Adding strictly correlated electrons to 9 sites of a square lattice

A finite lattice model has any number of electrons, at most one per site. The sites are A (2,0), B (2,1), C (1,2), D (2,2), E (1,3), F (2,3), G (0,4), H (1,4), J (2,4):

      A
      B
    C D
    E F
  G H J

The Coulomb pair energy 60/r is rounded to w = 60, 42, 30, 27, 21, 20, 19, 17, 15, 15, 13 at squared distances r² = 1, 2, 4, 5, 8, 9, 10, 13, 16, 17, 20. For 0 ≤ x ≤ 0.8 the mean occupations are ρ = A 0.8, B 0.6, C 0.8, D 0.2 + x, E 0.6, F 0.3, G 0.7, H 0.4, J x. A plan is a mixture of configurations (lists of occupied sites) with these means, and V(x) is the least mean repulsion of any plan.

The pair energies are
   B  C  D  E  F  G  H  J
A 60 27 30 19 20 13 15 15
B    42 60 27 30 17 19 20
C       60 60 42 27 30 27
D          42 60 21 27 30
E             60 42 60 42
F                27 42 60
G                   60 30
H                      60

Lower bounds. For a potential u on the sites, let c be the least of repulsion minus summed u over the 512 configurations. Averaging over a plan gives V(x) ≥ c + Σ u_i ρ_i(x), a line of slope u_D + u_J. Each u below is optimal at the stated x, and a configuration that attains c is in brackets.
1. At x = 0, u = (119, 148, 167, 148, 172, 139, 125, 148, 116) has c = 334 − 731 = −397 (ABCEG) and Σuρ = 638.8 + 264x, so V ≥ 241.8 + 264x.
2. At x = 0.8, u = (152, 214, 231, 250, 233, 237, 151, 207, 195) has c = 564 − 1291 = −727 (ABCDFH) and Σuρ = 884.2 + 445x, so V ≥ 157.2 + 445x.
3. Lines 1 and 2 cross at x ≈ 0.47, where u = (137, 191, 208, 208, 205, 179, 144, 173, 144) has c = 468 − 1029 = −561 (ABCEGJ) and Σuρ = 778.9 + 352x, so V ≥ 217.9 + 352x.
4. Lines 1 and 3 cross at x ≈ 0.27, where u = (122, 169, 179, 176, 183, 151, 127, 152, 122) has c = 334 − 780 = −446 (ABCEG) and Σuρ = 682.2 + 298x, so V ≥ 236.2 + 298x.
5. Lines 2 and 3 cross at x ≈ 0.65, where u = (147, 206, 223, 232, 212, 197, 144, 187, 160) has c = 479 − 1112 = −633 (ABCDGJ) and Σuρ = 827.9 + 392x, so V ≥ 194.9 + 392x.
6. Lines 1 and 4 cross at x ≈ 0.16, where u = (122, 151, 174, 158, 178, 146, 122, 147, 117) has c = 334 − 747 = −413 (ABCEG) and Σuρ = 653.8 + 275x, so V ≥ 240.8 + 275x.
7. Lines 3 and 4 cross at x ≈ 0.34, where u = (134, 181, 191, 188, 195, 163, 139, 164, 134) has c = 468 − 974 = −506 (ABCEGJ) and Σuρ = 735 + 322x, so V ≥ 229 + 322x.
8. Lines 3 and 5 cross at x ≈ 0.58, where u = (137, 194, 211, 220, 208, 191, 144, 173, 144) has c = 471 − 1050 = −579 (ABCFGH) and Σuρ = 790.9 + 364x, so V ≥ 211.9 + 364x.
9. Lines 2 and 5 cross at x ≈ 0.71, where u = (152, 214, 231, 244, 229, 231, 151, 203, 189) has c = 564 − 1275 = −711 (ABCDFH) and Σuρ = 877.2 + 433x, so V ≥ 166.2 + 433x.
10. Lines 1 and 6 cross at x ≈ 0.09, where u = (120, 149, 167, 149, 173, 140, 125, 149, 117) has c = 334 − 734 = −400 (ABCEG) and Σuρ = 641.7 + 266x, so V ≥ 241.7 + 266x.
11. Lines 3 and 7 cross at x = 0.37, where u = (135, 182, 200, 198, 204, 177, 144, 173, 143) has c = 468 − 1008 = −540 (ABCEGJ) and Σuρ = 762.3 + 341x, so V ≥ 222.3 + 341x.
12. Lines 5 and 8 cross at x ≈ 0.61, where u = (145, 204, 221, 230, 210, 195, 144, 185, 158) has c = 479 − 1102 = −623 (ABCDGJ) and Σuρ = 820.5 + 388x, so V ≥ 197.5 + 388x.
13. Lines 7 and 11 cross at x ≈ 0.35, where u = (134, 181, 199, 196, 203, 175, 143, 172, 142) has c = 468 − 1002 = −534 (ABCEGJ) and Σuρ = 757.4 + 338x, so V ≥ 223.4 + 338x.

Upper bounds. At both ends, and wherever the highest line changes, a plan attains it:
x = 0: 0.3 ABCEG + 0.2 ACFH + 0.2 ADEG + 0.1 ABCGH + 0.1 BCEG + 0.1 BCFH costs 0.3·334 + 0.2·176 + 0.2·167 + 0.1·310 + 0.1·215 + 0.1·205 = 241.8.
Lines 1 and 10, x = 0.1/2 = 0.05: 0.35 ABCEG + 0.2 ADEG + 0.2 BCFH + 0.1 ACFH + 0.05 ABCGH + 0.05 ACDGH + 0.05 ACEGJ costs 0.35·334 + 0.2·167 + 0.2·205 + 0.1·176 + 0.05·310 + 0.05·310 + 0.05·302 = 255.
Lines 10 and 6, x = 0.9/9 = 0.1: 0.4 ABCEG + 0.2 BCFH + 0.1 ACDGH + 0.1 ACFH + 0.1 ADEG + 0.1 ADEGJ costs 0.4·334 + 0.2·205 + 0.1·310 + 0.1·176 + 0.1·167 + 0.1·284 = 268.3.
Lines 6 and 4, x = 4.6/23 = 0.2: 0.3 ABCEG + 0.2 ADEGJ + 0.2 BCFH + 0.1 ABCFH + 0.1 ACDEG + 0.1 ACDGH costs 0.3·334 + 0.2·284 + 0.2·205 + 0.1·327 + 0.1·341 + 0.1·310 = 295.8.
Lines 4 and 7, x = 7.2/24 = 0.3: 0.3 ABCFH + 0.2 ACDEG + 0.2 BCEGJ + 0.1 ABDEG + 0.1 ACDGH + 0.1 ADEGJ costs 0.3·327 + 0.2·341 + 0.2·334 + 0.1·331 + 0.1·310 + 0.1·284 = 325.6.
Lines 7 and 13, x = 5.6/16 = 0.35: 0.3 ABCFH + 0.25 ACDEG + 0.15 BDEGJ + 0.1 ABCEGJ + 0.1 ACDGH + 0.05 ADEGJ + 0.05 BCEGJ costs 0.3·327 + 0.25·341 + 0.15·331 + 0.1·468 + 0.1·310 + 0.05·284 + 0.05·334 = 341.7.
Lines 13 and 11, x = 1.1/3 = 11/30: 4/15 ABCFH + 7/30 ACDEG + 1/6 BDEGJ + 2/15 ABCEGJ + 1/15 ACDGH + 1/30 ACDEH + 1/30 ACDGJ + 1/30 ADEGJ + 1/30 BCFGH costs (4/15)·327 + (7/30)·341 + (1/6)·331 + (2/15)·468 + (1/15)·310 + (1/30)·370 + (1/30)·280 + (1/30)·284 + (1/30)·336 = 1042/3.
Lines 11 and 3, x = 4.4/11 = 0.4: 0.2 ABCFH + 0.2 ACDEG + 0.2 BDEGJ + 0.1 ABCEGJ + 0.1 ABCFGH + 0.1 ACDEH + 0.1 ACDGJ costs 0.2·327 + 0.2·341 + 0.2·331 + 0.1·468 + 0.1·471 + 0.1·370 + 0.1·280 = 358.7.
Lines 3 and 8, x = 6/12 = 0.5: 0.2 ABCFH + 0.2 ACDEGJ + 0.1 ABCFGH + 0.1 ABDEGJ + 0.1 ACDEG + 0.1 ACDEH + 0.1 BCDGJ + 0.1 BDEGJ costs 0.2·327 + 0.2·485 + 0.1·471 + 0.1·468 + 0.1·341 + 0.1·370 + 0.1·334 + 0.1·331 = 393.9.
Lines 8 and 12, x = 14.4/24 = 0.6: 0.3 ACDEGJ + 0.2 ABDEGJ + 0.1 ABCFGH + 0.1 ABCFH + 0.1 ACDFH + 0.1 BCDEH + 0.1 BCDGJ costs 0.3·485 + 0.2·468 + 0.1·471 + 0.1·327 + 0.1·353 + 0.1·427 + 0.1·334 = 430.3.
Lines 12 and 5, x = 2.6/4 = 0.65: 0.35 ACDEGJ + 0.2 ABDEGJ + 0.1 ABCFGH + 0.1 BCDFH + 0.05 ABCDGJ + 0.05 ABCFH + 0.05 ACDFH + 0.05 BCDEH + 0.05 BCDHJ costs 0.35·485 + 0.2·468 + 0.1·471 + 0.1·412 + 0.05·479 + 0.05·327 + 0.05·353 + 0.05·427 + 0.05·375 = 449.7.
Lines 5 and 9, x = 28.7/41 = 0.7: 0.4 ACDEGJ + 0.2 ABDEGJ + 0.2 BCDFH + 0.1 ABCDHJ + 0.1 ABCFGH costs 0.4·485 + 0.2·468 + 0.2·412 + 0.1·522 + 0.1·471 = 469.3.
Lines 9 and 2, x = 9/12 = 0.75: 0.3 ACDEGJ + 0.2 ABDEGJ + 0.1 ABCDHJ + 0.1 ACDFGH + 0.1 BCDEGJ + 0.1 BCDFH + 0.05 ABCDFH + 0.05 ABCFHJ costs 0.3·485 + 0.2·468 + 0.1·522 + 0.1·501 + 0.1·547 + 0.1·412 + 0.05·564 + 0.05·509 = 490.95.
x = 0.8: 0.2 ABDEGJ + 0.2 ACDEGJ + 0.2 BCDEGJ + 0.1 ABCDFH + 0.1 ABCDHJ + 0.1 ACDFGH + 0.1 ACDFHJ costs 0.2·468 + 0.2·485 + 0.2·547 + 0.1·564 + 0.1·522 + 0.1·501 + 0.1·545 = 513.2.
Mixing neighbouring plans attains it in between, so V is exact throughout. Its greatest sag below its end-to-end chord is 18.86, and relative to that the largest gap was 91% with 2 lines, 19% with 3, 16% with 4, 4.9% with 5 or 6, 4.8% with 7, 2.5% with 8, 1.7% with 9 or 10, 0.91% with 11 and 0.22% with 12.

At a kink two potentials are optimal, so their difference stops a combination of counts n from fluctuating:
x | slope | in every optimal plan
0.05 | 264 → 266 | n(ABDEFHJ) = 3
0.1 | 266 → 275 | 9n(D) + 7n(C) + 6n(F) + 5n(E) + 2n(AB) − 2n(H) − 3n(G) = 13, and also n(ABDF) = 2
0.2 | 275 → 298 | 18n(BD) + 5n(CEFGHJ) = 33
0.3 | 298 → 322 | n(ABCDEFGHJ) = 5
0.35 | 322 → 338 | 3n(F) + 2n(CDEHJ) + n(G) = 7, and also n(CDEFHJ) = 3
11/30 | 338 → 341 | 2n(DF) + n(ABCEGHJ) = 6
0.4 | 341 → 352 | 10n(D) + 9n(B) + 8n(C) + 2n(AF) + n(EJ) = 21, and also n(ABD) = 2
0.5 | 352 → 364 | 4n(DF) + n(BCE) = 6
0.6 | 364 → 388 | 7n(J) + 6n(H) + 5n(BCD) + 4n(A) + 2n(F) + n(E) = 22, and also n(HJ) = 1
0.65 | 388 → 392 | n(ABCDEFHJ) = 5
0.7 | 392 → 433 | 34n(F) + 29n(J) + 17n(E) + 16n(H) + 12n(D) + 8n(BC) + 7n(G) + 5n(A) = 78, and also n(FJ) = 1
0.75 | 433 → 445 | 3n(DFJ) + 2n(EH) = 8
For any bias b between 392 and 433, V(x) − bx is least at x = 0.7. Of the slope's overall rise of 181, the kink where the total number is sharp carries 24 at x = 0.3 (five electrons).